Choosing N-representability conditions beyond P, Q and G: 6 electrons in 6 orbitals of isopropylamine with its C2–H8 bond stretched to 1.85 Å

Isopropylamine (C₃H₉N, SMILES CC(C)N, with its heavy atoms numbered from the left), with its C2–H8 bond stretched from 1.10 to 1.85 Å. Bond lengths in Å: C1–C2 1.53; C2–N 1.46. We keep 6 electrons in 6 localized RHF/6-31G* orbitals, and freeze the other 28. Filled in the mean field: 1 = σ(C2–N), 2 = σ(C1–C2), 3 = σ(C2–H8). Empty: 4 = σ*(C1–C2), 5 = σ*(C2–N), 6 = σ*(C2–H8).

H = Σ h_pq E_pq + ½ Σ (pq|rs)(E_pq E_rs − δ_qr E_ps), where E_pq = a_p†a_q + b_p†b_q, and a and b annihilate up and down electrons. Our bounds are for this finite model, defined by these rounded integrals, with h_pq = h_qp, (pq|rs) = (qp|rs) = (rs|pq) and all others zero. Repulsion integrals under 15 were replaced by their mean field. All energies are in millihartree.
h11 = −3029, h22 = −2898, h33 = −2179, h44 = −1945, h55 = −2067, h66 = −2109, h12 = −136, h13 = −68, h14 = 54, h15 = −246, h16 = −43, h23 = −70, h24 = 319, h25 = −68, h26 = −45, h34 = 51, h35 = −55, h36 = −418, h45 = 26, h46 = −9, h56 = 29
(11|11) = 761, (11|22) = 397, (11|33) = 321, (11|44) = 400, (11|55) = 676, (11|66) = 395, (22|22) = 713, (22|33) = 326, (22|44) = 636, (22|55) = 429, (22|66) = 399, (33|33) = 488, (33|44) = 322, (33|55) = 335, (33|66) = 477, (44|44) = 621, (44|55) = 433, (44|66) = 398, (55|55) = 664, (55|66) = 419, (66|66) = 525
(15|15) = 167, (16|16) = 17, (24|24) = 152, (25|25) = 20, (26|26) = 22, (36|36) = 155, (45|45) = 24, (46|46) = 23, (56|56) = 26
(11|12) = 18, (11|15) = −40, (11|24) = −90, (11|25) = 34, (11|35) = 27, (11|36) = 112, (11|45) = −17, (11|46) = 23, (22|14) = −27, (22|15) = 88, (22|24) = −17, (22|34) = −26, (22|36) = 116, (22|56) = −24, (33|13) = 15, (33|15) = 55, (33|16) = 22, (33|23) = 20, (33|24) = −61, (33|26) = 23, (33|36) = −22, (44|14) = −20, (44|15) = 91, (44|34) = −21, (44|36) = 117, (44|56) = −19, (55|24) = −106, (55|25) = 23, (55|35) = 20, (55|36) = 125, (55|46) = 19, (66|15) = 83, (66|16) = 17, (66|23) = 17, (66|24) = −94, (66|26) = 17, (66|36) = 34
(14|45) = 16, (15|24) = −40, (15|36) = 41, (16|56) = 18, (23|26) = 16, (24|36) = −45, (25|45) = −20, (26|46) = −20, (35|56) = 16

How cheaply can we bound the energy E of the lowest singlet to within 0.15? The variational 2-RDM (two-electron reduced density matrix) lower bound, or bootstrap, is a semidefinite program. Its unknowns are the one- and two-body moments (expectation values), and it minimizes ⟨H⟩ under conditions that the true state meets. The moments that it finds, the minimizer, need not be those of any state. They can be taken real, and averaged over spin rotations. We start with the sum rules ⟨N⟩ = 6, ⟨E_pq N⟩ = 6⟨E_pq⟩ and ⟨S²⟩ = 0, and with ⟨O†O⟩ ≥ 0 for every O that removes two electrons (the P condition), adds two (Q) or moves one (G). At each step we try further conditions, going on to larger ones, up to a limit, if none gains much. We shortlist them by their results, and from that list keep the cheapest that meets the target, or else the cheapest that gains at least two thirds as much as the best.

For orbital 1, say, α1 = a1†a1, β1 = b1†b1, α1′ = 1 − α1, n1 = E11, m1 = 2 − n1, S1 is its spin, and z1, s1 and d1 project on zero, single and double occupation. A configuration lists the number of electrons in each orbital. The upper bound comes from a trial state, here the lowest singlet eigenvector, at −10142.503. Its main configurations, with their weights rounded down, are 222000 93.8%, 220002 4.2%, 022020 0.63%, 202200 0.61%, 211101 0.15%, 221001 0.11%. Numbers are computed in floating point unless they are called proved. Proved bounds are rounded outwards. Unproved energies and gains can be off by 1 in their last digit, as we round them so that they add up. Working uses the printed numbers, an expectation value given without working uses the unrounded moments, and a 0 may be a small number rounded.

Step 1. P, Q and G give −10144.630, which leaves a gap of 2.127. We show a few of the moments, rounded, in units of 10⁻⁴. We mostly pick ones that differ a lot from the trial state's, or that a test below depends on.
moment | meaning | trial state | minimizer
d5 | σ*(C2–N) doubly occupied | 69 | 76
m3n4 | holes in σ(C2–H8) times electrons in σ*(C1–C2) | 34 | 150
n4n6 | electrons in σ*(C1–C2) times electrons in σ*(C2–H8) | 33 | 152
S3·S5 | spin correlation of σ(C2–H8) and σ*(C2–N) | 0 | −14
S5·S6 | spin correlation of σ*(C2–N) and σ*(C2–H8) | 0 | 12
E42E63 | electrons from σ(C1–C2) to σ*(C1–C2) and from σ(C2–H8) to σ*(C2–H8) | 784 | 893
E51E63 | electrons from σ(C2–N) to σ*(C2–N) and from σ(C2–H8) to σ*(C2–H8) | −659 | −752
Against the trial state, the minimizer changes the terms of H that move no electrons by +3.54. Among the others, it saves most on moving two electrons from σ(C1–C2) and σ(C2–H8) to σ*(C1–C2) and σ*(C2–H8) (−0.98), then two electrons from σ(C2–N) and σ(C2–H8) to σ*(C2–N) and σ*(C2–H8) (−0.76), then a pair from σ(C1–C2) to σ*(C2–H8) (−0.69).
With K = n4 + n5 + n6 electrons excited, ⟨K(K − 1)⟩/⟨K⟩ would be 1 for double excitations alone. It is 1.05 in the trial state and 1.49 in the minimizer, whose excitations come in larger bunches.

Erdahl's T1 condition is ⟨O†O + OO†⟩ ≥ 0 for any sum O of products of three annihilators. The three-body terms cancel. T2 is like T1, but for products of a creator followed by two annihilators. The negative eigenvalues of the whole T1 matrix, over spin orbitals, add up to −1012 in those units, with most weight on products of the orbitals 236 (7%), 156 (7%), 136 (6%) and 234 (6%). Those of T2 add up to −4872, led by 6†24 (3%), 6†36 (3%), 2†36 (3%) and 3†24 (3%).

To find the numbered tests, we scan thousands of simple inequalities at the minimizer, and pick a few that it breaks, favouring short ones with a large estimated gain. For contrast, we sometimes add one that it meets.

(1) The spin of σ*(C2–H8) can couple to σ*(C2–N) only while that holds one electron, and S5·S6 is −¾ in a singlet and ¼ in a triplet. So S5·S6 ≤ ¼ s5.
⟨¼ s5 − S5·S6⟩ = ¼(21) − 12 = −6.75, which is impossible. The trial state gives 5. Mixing in 6.75/11.75 ≈ 57% of the trial state would repair it, so alone it can close at most that much of the gap.

(2) The spin of σ*(C2–N) can't pair fully with σ(C2–N) and σ(C2–H8) at once. They have spin j ≤ 1, and its product with a spin ½ is at least −(j + 1)/2. So S5·(S1 + S3) ≥ −s5.
⟨s5 + S1·S5 + S3·S5⟩ = 21 + (−13) + (−14) = −6, which is impossible. The trial state gives 5.1.

(3) Let T = S3 + S4 + S5, the spin of σ(C2–H8), σ*(C1–C2) and σ*(C2–N), and X = s3 − s4 − s5. If just 3 is singly occupied, X = 1 and a spin is left over, so T² ≥ ¾. Otherwise X ≤ 0. So T² ≥ ¾X.
⟨T² − ¾X⟩ = ⟨(3/2) s4 + (3/2) s5 + 2 S3·S4 + 2 S3·S5 + 2 S4·S5⟩ = (3/2)(30) + (3/2)(21) + 2(−7) + 2(−14) + 2(−2) = 30.5, so it holds. The trial state gives 68.

T2′ extends T2 by letting each of its two squares add its own single annihilators, on any of the same orbitals, to O. Braces limit O to some orbitals. Three sets in braces give the orbitals for each of O's three factors. We can ask that a few orbitals have a positive reduced density matrix, with only the electron numbers and spins that the other orbitals can complete. Its higher moments are new unknowns, shared with any other condition on those orbitals.
A condition's cost is its number of Lagrange multipliers: one for an equation or inequality, and r(r + 1)/2 for each spin block with r rows, which makes 2034 for P, Q and G. Its least eigenvalue is that of its matrix at the current minimizer, in the moments' units, with a row for each distinct product of operators. Its gain is the rise in the bound when we add it and solve again. A density matrix has a row for each allowed state. Higher moments are chosen to make the least eigenvalue as large as possible, even where kept conditions share them.
To search for good orbitals for a type of condition, we estimate the gains of many choices, solve with up to three of the most promising, and list the best. Other candidates may just take the orbitals of a numbered test. In all we solve with 17 conditions, and list 9.
condition | cost | least eigenvalue | gain
(1) alone | 1 | – | 0.040
(1) for every choice of orbitals | 30 | – | 0.040
(2) for every choice of orbitals | 60 | – | 0.031
density matrix of {2,4,6} | 105 | −1.2 | 0.330
density matrix of {1,3,5} | 105 | −1.8 | 0.337
T2′ on {1,5}†{3}{3,6} | 108 | −10 | 0.065
T1 on {2,3,4,6} | 220 | −32 | 0.498
density matrices of {1,3,6}, {2,4,6} and {3,5,6} | 315 | −2.0 | 0.640
T1 on {1,5}{1,3,5}{3,4,5,6} | 328 | −25 | 0.400
We keep T1 on {2,3,4,6}, and the gap falls to 1.629.

Step 2.
moment | meaning | trial state | minimizer
d6 | σ*(C2–H8) doubly occupied | 444 | 457
m1m3 | holes in σ(C2–N) times holes in σ(C2–H8) | 30 | 140
m3n5 | holes in σ(C2–H8) times electrons in σ*(C2–N) | 27 | 139
n5n6 | electrons in σ*(C2–N) times electrons in σ*(C2–H8) | 27 | 135
E51E63 | electrons from σ(C2–N) to σ*(C2–N) and from σ(C2–H8) to σ*(C2–H8) | −659 | −753
⟨K(K − 1)⟩/⟨K⟩ is 1.36, against 1.05 in the trial state.

The negative eigenvalues of T1 add up to −699, led by 356 (8%), 136 (8%), 135 (8%) and 124 (7%). Those of T2 add up to −3309, led by 1†36 (3%), 3†15 (3%), 5†36 (3%) and 6†15 (3%).

(4) This tests the amplitude for moving an electron from σ(C2–H8) to σ*(C2–H8) with the T2 operators u = E31a5, v = E61a5 and w = n6a5, writing (u,v) for ⟨u†v + vu†⟩.
(u,u) = ⟨m1 − ½ m1m3 − ½ m1n5 + ½ m3n5 − 2 S1·S3⟩ = 177 − ½(140) − ½(322) + ½(139) − 2(5) = 5.5
(v,v) = ⟨n5 − ½ m1n5 + ½ m1n6 − ½ n5n6 − 2 S1·S6⟩ = 172 − ½(322) + ½(147) − ½(135) − 2(−7) = 31
(w,w) = ⟨n6 + 2 d6⟩ = 949 + 2(457) = 1863
(u,v) = ⟨−½ E63n5 + E61E13⟩ = −½(−10) + 17 = 22
(u,w) = ⟨E31n6⟩ = 138
(v,w) = ⟨E61n6 + ½ E61n5⟩ = 9 + ½(7) = 12.5
For O = 14u − 7v − w, (O,O) = 196(5.5) + 49(31) + 1863 − 196(22) − 28(138) + 14(12.5) = −3541, which is impossible. The trial state gives 3231.

(5) This tests the amplitude for moving an electron from σ(C2–H8) to σ*(C2–H8) with the T2 operators u = b6†a3a6, v = b1†a1a6 and w = b1†a3a6.
(u,u) = ⟨α3α6β6′ + α3′α6′β6⟩ = ⟨½ n6 − d6 + ⅔ S3·S6⟩ = ½(949) − 457 + ⅔(−26) ≈ 0.2
(v,v) = ⟨α1β1′α6 + α1′β1α6′⟩ = ⟨½ m1 − z1 + ⅔ S1·S6⟩ = ½(177) − 77 + ⅔(−7) ≈ 6.8
(w,w) = ⟨β1′α3α6 + β1α3′α6′⟩ = ⟨½ m3 − ¼ m1m3 + ¼ m1n6 − ¼ m3n6 + ⅓ S1·S3 + ⅓ S1·S6 + ⅓ S3·S6⟩ = ½(939) − ¼(140) + ¼(147) − ¼(1839) + ⅓(5) + ⅓(−7) + ⅓(−26) ≈ 2.2
(u,v) = ⟨−a1†b6†b1a3⟩ = ⟨⅙ E63m1 − ⅓ E61E13⟩ = ⅙(−9) − ⅓(17) ≈ −7.2
(u,w) = ⟨b6†b1α3′ − b6†b1α6⟩ = ⟨−½ E61n6 + ⅓ E61m3 − ⅙ E63E31⟩ = −½(9) + ⅓(29) − ⅙(−5) = 6
(v,w) = ⟨−a3†a1 + a3†a1β1′ + a3†a1α6⟩ = ⟨−½ E31 + ½ E31m1 + ⅙ E31n6 − ⅙ E61E36⟩ = −½(69) + ½(10) + ⅙(138) − ⅙(−69) = 5
For O = 2u + v − w, (O,O) = 4(0.2) + 6.8 + 2.2 + 4(−7.2) − 4(6) − 2(5) = −53, which is impossible. The trial state gives 12.

We solve with 15 conditions, and list 9.
condition | cost | least eigenvalue | gain
(4) with any coefficients | 6 | −14 | 0.018
T1 on {1,5,6} | 37 | −6.1 | 0.134
T2 on {1,6}†{6}{1,3} | 46 | −9.3 | 0.071
T1 on {1,6}{3,6}{1,5,6} | 101 | −18 | 0.190
density matrix of {1,3,6} | 105 | −1.7 | 0.179
density matrix of {1,3,5} | 105 | −1.4 | 0.296
T2′ on {1,3,6}†{5}{1,5,6} | 297 | −15 | 0.121
density matrices of {1,3,5}, {1,3,6} and {3,5,6} | 315 | −2.0 | 0.378
density matrices of {1,3,6}, {2,4,6} and {3,5,6} | 315 | −1.8 | 0.311
We keep the density matrix of {1,3,5}, and the gap falls to 1.333.

Step 3.
moment | meaning | trial state | minimizer
m1m2 | holes in σ(C2–N) times holes in σ(C1–C2) | 13 | 93
m1n4 | holes in σ(C2–N) times electrons in σ*(C1–C2) | 12 | 92
E52m1 | an electron from σ(C1–C2) to σ*(C2–N), times holes in σ(C2–N) | 1 | 18
E42E63 | electrons from σ(C1–C2) to σ*(C1–C2) and from σ(C2–H8) to σ*(C2–H8) | 784 | 845
E51E63 | electrons from σ(C2–N) to σ*(C2–N) and from σ(C2–H8) to σ*(C2–H8) | −659 | −745
⟨K(K − 1)⟩/⟨K⟩ is 1.24, against 1.05 in the trial state.

The negative eigenvalues of T1 add up to −466, led by 125 (8%), 245 (7%), 135 (7%) and 124 (7%). Those of T2 add up to −2066, led by 1†24 (3%), 1†36 (3%), 5†15 (3%) and 2†15 (3%).

(6) This tests the amplitude for moving an electron from σ(C1–C2) to σ*(C2–N) with the T2 operators u = b5†a1a5, v = b2†a1a5 and w = b4†a4a5.
(u,u) = ⟨α1α5β5′ + α1′α5′β5⟩ = ⟨½ n5 − d5 + ⅔ S1·S5⟩ = ½(170) − 74 + ⅔(−15) = 1
(v,v) = ⟨α1β2′α5 + α1′β2α5′⟩ = ⟨½ m1 − ¼ m1m2 − ¼ m1n5 + ¼ m2n5 + ⅓ S1·S2 + ⅓ S1·S5 + ⅓ S2·S5⟩ = ½(174) − ¼(93) − ¼(312) + ¼(95) + ⅓(3) + ⅓(−15) + ⅓(−4) ≈ 4.2
(w,w) = ⟨α4β4′α5 + α4′β4α5′⟩ = ⟨½ n4 − d4 + ⅔ S4·S5⟩ = ½(167) − 69 + ⅔(4) ≈ 17.2
(u,v) = ⟨b5†b2α1′ − b5†b2α5⟩ = ⟨−½ E52n5 + ⅓ E52m1 − ⅙ E51E12⟩ = −½(1) + ⅓(18) − ⅙(2) ≈ 5.2
(u,w) = ⟨−a4†b5†b4a1⟩ = ⟨−⅙ E51n4 − ⅓ E41E54⟩ = −⅙(5) − ⅓(−18) ≈ 5.2
(v,w) = ⟨−a4†b2†b4a1⟩ = ⟨−⅙ E21n4 − ⅓ E41E24⟩ = −⅙(15) − ⅓(−10) ≈ 0.8
For O = 4u − 2v − w, (O,O) = 16(1) + 4(4.2) + 17.2 − 16(5.2) − 8(5.2) + 4(0.8) ≈ −72, which is impossible. The trial state gives 27.4.

We solve with 22 conditions, and list 10.
condition | cost | least eigenvalue | gain
(6) with any coefficients | 6 | −3.6 | 0.048
T1 on {1,2,5} | 37 | −5.0 | 0.033
T2 on {2,4,5}†{5}{1,4} | 99 | −3.7 | 0.053
density matrix of {1,2,5} | 105 | −0.76 | 0.218
T1 on {3}{5,6}{1,2,3,6} | 106 | −8.7 | 0.076
T2′ on {1,2,5}†{1}{2,5} | 192 | −4.4 | 0.050
density matrices of {1,3,5}, {1,3,6} and {3,5,6} | 315 | −0.87 | 0.082
T2′ on {1,2,4} | 606 | −9.6 | 0.167
T1 on {1,2,4,5,6} | 875 | −14 | 0.450
T2′ on {2,5}†{4,5}{1,2,3,4} | 925 | −6.9 | 0.128
We keep T1 on {1,2,4,5,6}, and the gap falls to 0.883.

Step 4.
moment | meaning | trial state | minimizer
d6 | σ*(C2–H8) doubly occupied | 444 | 455
m1n6 | holes in σ(C2–N) times electrons in σ*(C2–H8) | 36 | 61
n5n6 | electrons in σ*(C2–N) times electrons in σ*(C2–H8) | 27 | 49
E51E63 | electrons from σ(C2–N) to σ*(C2–N) and from σ(C2–H8) to σ*(C2–H8) | −659 | −734
E53E65 | electrons from σ(C2–H8) to σ*(C2–N) and from σ*(C2–N) to σ*(C2–H8) | −1 | −21
Against the trial state, the minimizer changes the terms of H that move no electrons by +2.01. Among the others, it saves most on moving two electrons from σ(C2–N) and σ(C2–H8) to σ*(C2–N) and σ*(C2–H8) (−0.62), then two electrons from σ(C1–C2) and σ(C2–H8) to σ*(C1–C2) and σ*(C2–H8) (−0.53), then a pair from σ(C2–H8) to σ*(C2–H8) (−0.47).

The negative eigenvalues of T1 add up to −236, led by 156 (10%), 236 (10%), 135 (10%) and 136 (8%). Those of T2 add up to −877, led by 6†36 (5%), 3†36 (5%), 3†15 (5%) and 5†36 (5%).

(7) This tests the amplitude for moving an electron from σ(C2–H8) to σ*(C2–H8) with the T2 operators u = b6†a3a6, v = b5†a5a6 and w = b5†a3a5.
(u,u) = ⟨α3α6β6′ + α3′α6′β6⟩ = ⟨½ n6 − d6 + ⅔ S3·S6⟩ = ½(948) − 455 + ⅔(−27) = 1
(v,v) = ⟨α5β5′α6 + α5′β5α6′⟩ = ⟨½ n5 − d5 + ⅔ S5·S6⟩ = ½(165) − 71 + ⅔(2) ≈ 12.8
(w,w) = ⟨α3α5β5′ + α3′α5′β5⟩ = ⟨½ n5 − d5 + ⅔ S3·S5⟩ = ½(165) − 71 + ⅔(−3) = 9.5
(u,v) = ⟨−a5†b6†b5a3⟩ = ⟨−⅙ E63n5 − ⅓ E53E65⟩ = −⅙(0) − ⅓(−21) = 7
(u,w) = ⟨−a5†b6†b5a6⟩ = ⟨⅔ S5·S6⟩ = ⅔(2) ≈ 1.3
(v,w) = ⟨−a6†a3α5 + a6†a3β5⟩ = ⟨⅙ E63n5 + ⅓ E53E65⟩ = ⅙(0) + ⅓(−21) = −7
For O = 4u − 2v − w, (O,O) = 16(1) + 4(12.8) + 9.5 − 16(7) − 8(1.3) + 4(−7) ≈ −74, which is impossible. The trial state gives 54.

We solve with 21 conditions, and list 11.
condition | cost | least eigenvalue | gain
(7) with any coefficients | 6 | −3.4 | 0.017
density matrix of {3,5,6} | 105 | −0.60 | 0.027
density matrix of {1,2,5} | 105 | −0.03 | 0.016
T1 on {1,2,3,6} | 220 | −2.9 | 0.069
T2′ on {2,3,6}†{5}{1,3} | 274 | −4.0 | 0.022
density matrices of {1,2,4}, {1,3,6}, {1,5,6} and {3,5,6} | 420 | −0.60 | 0.044
T1 on {3,6}{1,2,6}{2,3,5,6} | 423 | −9.3 | 0.117
T2 on {3,5,6} | 423 | −4.5 | 0.022
T1 on {1,2,3,5,6} | 875 | −14 | 0.213
density matrices of {1,2,3,6} and {1,3,5,6} | 1720 | −0.49 | 0.261
T2 on {1,2,5,6}†{1,3,6}{3,5,6} | 1896 | −13 | 0.093
The last addition has cut the gain of the density matrix of {1,2,5} from 0.218 to 0.016. We keep T1 on {1,2,3,5,6}, and the gap falls to 0.670.

Step 5.
moment | meaning | trial state | minimizer
m1m2 | holes in σ(C2–N) times holes in σ(C1–C2) | 13 | 33
m1n4 | holes in σ(C2–N) times electrons in σ*(C1–C2) | 12 | 33
n4n5 | electrons in σ*(C1–C2) times electrons in σ*(C2–N) | 11 | 31
E42E63 | electrons from σ(C1–C2) to σ*(C1–C2) and from σ(C2–H8) to σ*(C2–H8) | 784 | 843
E51E63 | electrons from σ(C2–N) to σ*(C2–N) and from σ(C2–H8) to σ*(C2–H8) | −659 | −720

The negative eigenvalues of T1 add up to −75, led by 145 (13%), 245 (12%), 236 (12%) and 136 (8%). Those of T2 add up to −337, led by 6†36 (8%), 4†36 (6%), 3†36 (6%) and 5†36 (5%).

We solve with 12 conditions, and list 8.
condition | cost | least eigenvalue | gain
density matrices of {1,2,4}, {2,3,4} and {3,4,6} | 315 | −0.03 | 0.007
density matrix of {2,3,4,6} | 860 | −0.10 | 0.090
T1 on {1,2,3,4,6} | 875 | −2.4 | 0.056
density matrices of {1,3,4,6} and {2,3,4,6} | 1720 | −0.10 | 0.116
density matrices of {1,2,3,6} and {1,3,5,6} | 1720 | −0.07 | 0.075
all of T1 | 2695 | −7.1 | 0.155
T2 on {2,3,4,6}†{3,4,6}{1,2,3,4,6} | 4236 | −2.4 | 0.043
T2 on {2,3,4,5,6}†{1,2,3,6}{3,4,5,6} | 12015 | −9.6 | 0.292
We keep T2 on {2,3,4,5,6}†{1,2,3,6}{3,4,5,6}, and the gap falls to 0.378.

Step 6.
moment | meaning | trial state | minimizer
m1m2 | holes in σ(C2–N) times holes in σ(C1–C2) | 13 | 34
m1n4 | holes in σ(C2–N) times electrons in σ*(C1–C2) | 12 | 34
n4n5 | electrons in σ*(C1–C2) times electrons in σ*(C2–N) | 11 | 32
E42E63 | electrons from σ(C1–C2) to σ*(C1–C2) and from σ(C2–H8) to σ*(C2–H8) | 784 | 809
E51E63 | electrons from σ(C2–N) to σ*(C2–N) and from σ(C2–H8) to σ*(C2–H8) | −659 | −688

The negative eigenvalues of T1 add up to −13, led by 244 (21%), 145 (7%), 156 (7%) and 224 (6%). Those of T2 add up to −79, led by 2†24 (9%), 4†24 (8%), 1†24 (6%) and 5†15 (5%).

We solve with 5 conditions, and list 4.
condition | cost | least eigenvalue | gain
density matrix of {1,2,4,5} | 860 | −0.20 | 0.082
density matrices of {1,2,3,4} and {1,2,4,5} | 1720 | −0.20 | 0.120
all of T1 | 2695 | −1.6 | 0.091
all of T2 | 27531 | −5.2 | 0.325
We keep all of T2, and the gap falls to 0.053.

These six additions cost 41621, and meet the target. Leaving out each addition in turn would lose 0.000, 0.000, 0.000, 0.000, 0.000 and 0.325. So T2 on {2,3,4,5,6}†{1,2,3,6}{3,4,5,6}, the costliest that the target can spare, could now be dropped, which would save 12015 and leave a gap of 0.053. For comparison, P, Q and G would leave 0.515 with all of T1 at a cost of 2695, or 0.053 with all of T2′ at a cost of 30201.

For the conditions that we kept, the Lagrange multipliers write H as a constant plus terms with nonnegative expectation values (a sum-of-squares certificate, too long to print). Rounding them and the trial state, checking in exact arithmetic and rounding the result outwards proves −10142.556 ≤ E ≤ −10142.502.
Evaluating the certificate in the trial state shows where the remaining gap is, rounded so as to add up: 0.027 in G and 0.026 in all of T2. The other conditions have under 0.001 each.